Sharing out the kinetic energy in He₂H₃⁶⁺ as a piece of the face-centred cubic lattice

Nuclei 1–5, of charges 1, 2, 1, 2, 1, are fixed at (0,1,1), (1,0,1), (2,0,0), (3,0,1) and (4,1,1), in units of 0.6/√2. An electron in ℝ³, at distances r₁, …, r₅ from them, has H = −½Δ − 1/r₁ − 2/r₂ − 1/r₃ − 2/r₄ − 1/r₅ in atomic units. How well do fragments of fewer than 5 nuclei bound its ground energy E from below?

Bounds are rounded outwards (lower ones down, upper ones up). Gaps, and the percentages of them closed, come from the printed bounds.

The point group Cs makes the sites within {1,5} and {2,4} equivalent. The distances are
site | to 1 | to 2 | to 3 | to 4 | to 5
1 | 0 | 0.6 | 1.04 | 1.34 | 1.70
2 | 0.6 | 0 | 0.6 | 0.849 | 1.34
3 | 1.04 | 0.6 | 0 | 0.6 | 1.04

If H is an average of Hamiltonians with charges on fewer sites, E is at least the average of their ground energies, since H's ground state is a trial state for each of these fragments. If each fragment's weight is shared among its images under Cs, it's enough to match the total charges 2 on {1,5}, 4 on {2,4} and 1 on {3}. Single atoms do best with charge 7 each and the weights 2/7, 4/7 and 1/7, which gives E ≥ −24.5. For more sites, a search with linear programs picks weights, and charges in steps of 0.5. Pairs are certified in spheroidal coordinates, larger fragments by Birman–Schwinger.

With nearest-neighbour pairs:
−½Δ − 3/r₁ − 4/r₂ (sites 0.6 apart) ≥ −13.57, weight 2/3
−½Δ − 4/r₂ − 3/r₃ (sites 0.6 apart) ≥ −13.57, weight 1/3
The charges add up: (2/3)(3) = 2 on {1,5}; (2/3)(4) + (1/3)(4) = 4 on {2,4}; (1/3)(3) = 1 on {3}. So E ≥ −(2/3)(13.57) − (1/3)(13.57) ≥ −13.57.

With all pairs:
−½Δ − 3.5/r₁ − 3.5/r₃ (sites 1.04 apart) ≥ −10.19, weight 2/7
−½Δ − 3.5/r₁ − 3.5/r₄ (sites 1.34 apart) ≥ −9.11, weight 2/7
−½Δ − 3.5/r₂ − 3.5/r₄ (sites 0.849 apart) ≥ −11.22, weight 3/7
The charges add up: (2/7)(3.5) + (2/7)(3.5) = 2 on {1,5}; (2/7)(3.5) + (3/7)(7) = 4 on {2,4}; (2/7)(3.5) = 1 on {3}. So E ≥ −(2/7)(10.19) − (2/7)(9.11) − (3/7)(11.22) ≥ −10.33.

With triples:
−½Δ − 2/r₁ − 2/r₂ − 3/r₄ (sites 0.6, 1.34, 0.849 apart) ≥ −9.11, weight 5/11
−½Δ − 3/r₁ − 2/r₃ − 2.5/r₄ (sites 1.04, 1.34, 0.6 apart) ≥ −9.48, weight 4/11
−½Δ − 2/r₂ − 1.5/r₃ − 2/r₄ (sites 0.6, 0.849, 0.6 apart) ≥ −7.54, weight 1/11
−½Δ − 2.5/r₂ − 1.5/r₃ − 2.5/r₄ ≥ −9.58, weight 1/11
The charges add up: (5/11)(2) + (4/11)(3) = 2 on {1,5}; (5/11)(5) + (4/11)(2.5) + (1/11)(4) + (1/11)(5) = 4 on {2,4}; (4/11)(2) + (1/11)(1.5) + (1/11)(1.5) = 1 on {3}. So E ≥ −(5/11)(9.11) − (4/11)(9.48) − (1/11)(7.54) − (1/11)(9.58) ≥ −9.15.

With quadruples:
−½Δ − 2/r₁ − 1.5/r₂ − 1/r₃ − 2.5/r₄ (sites 0.6, 1.04, 1.34, 0.6, 0.849, 0.6 apart) ≥ −8.85, weight 1
Its images average to H, so E ≥ −8.85.

All 5 nuclei together, with 11 Sturmian shells each, give −8.724 ≤ E ≤ −8.711 in 2.5 s. Gaps are measured from −8.711.
fragments | site sets tried | lower | gap/(−E) | previous gap closed | added time
atoms | 3 | −24.5 | 181% | – | –
nearest-neighbour pairs | 2 | −13.57 | 56% | 69% | 0.2 s
all pairs | 6 | −10.33 | 19% | 67% | 0.2 s
triples | 6 | −9.15 | 5.0% | 73% | 13 s
quadruples | 3 | −8.85 | 1.6% | 68% | 15 s
About 12% of the last gap is slack in the fragments' own floors, judging by uncertified energies.

By weight, the chosen pairs are 1.04 apart, against 0.971 over all 10 pairs. Searching again without one pair and its equivalents takes −10.33 to −11.32 for {2,4}, −10.56 for {1,3} and −10.52 for {1,4}. The pair bound lets each fragment choose its own state, with these uncertified moments:
state | ⟨−½Δ⟩ | ⟨1/r⟩ at 1,5 | ⟨1/r⟩ at 2,4 | ⟨1/r⟩ at 3
{1,3}, charges 3.5, 3.5 | 5.45 | 2.23 | – | 2.23
{1,4}, charges 3.5, 3.5 | 5.37 | 2.07 | 2.07 | –
{2,4}, charges 3.5, 3.5 | 5.84 | – | 2.44 | –
all 5 | 3.3 | 1.13 | 1.97 | 1.90
On average they pay 5.59 of kinetic energy for 15.9 of attraction, where the real state pays 3.3 for 12.0.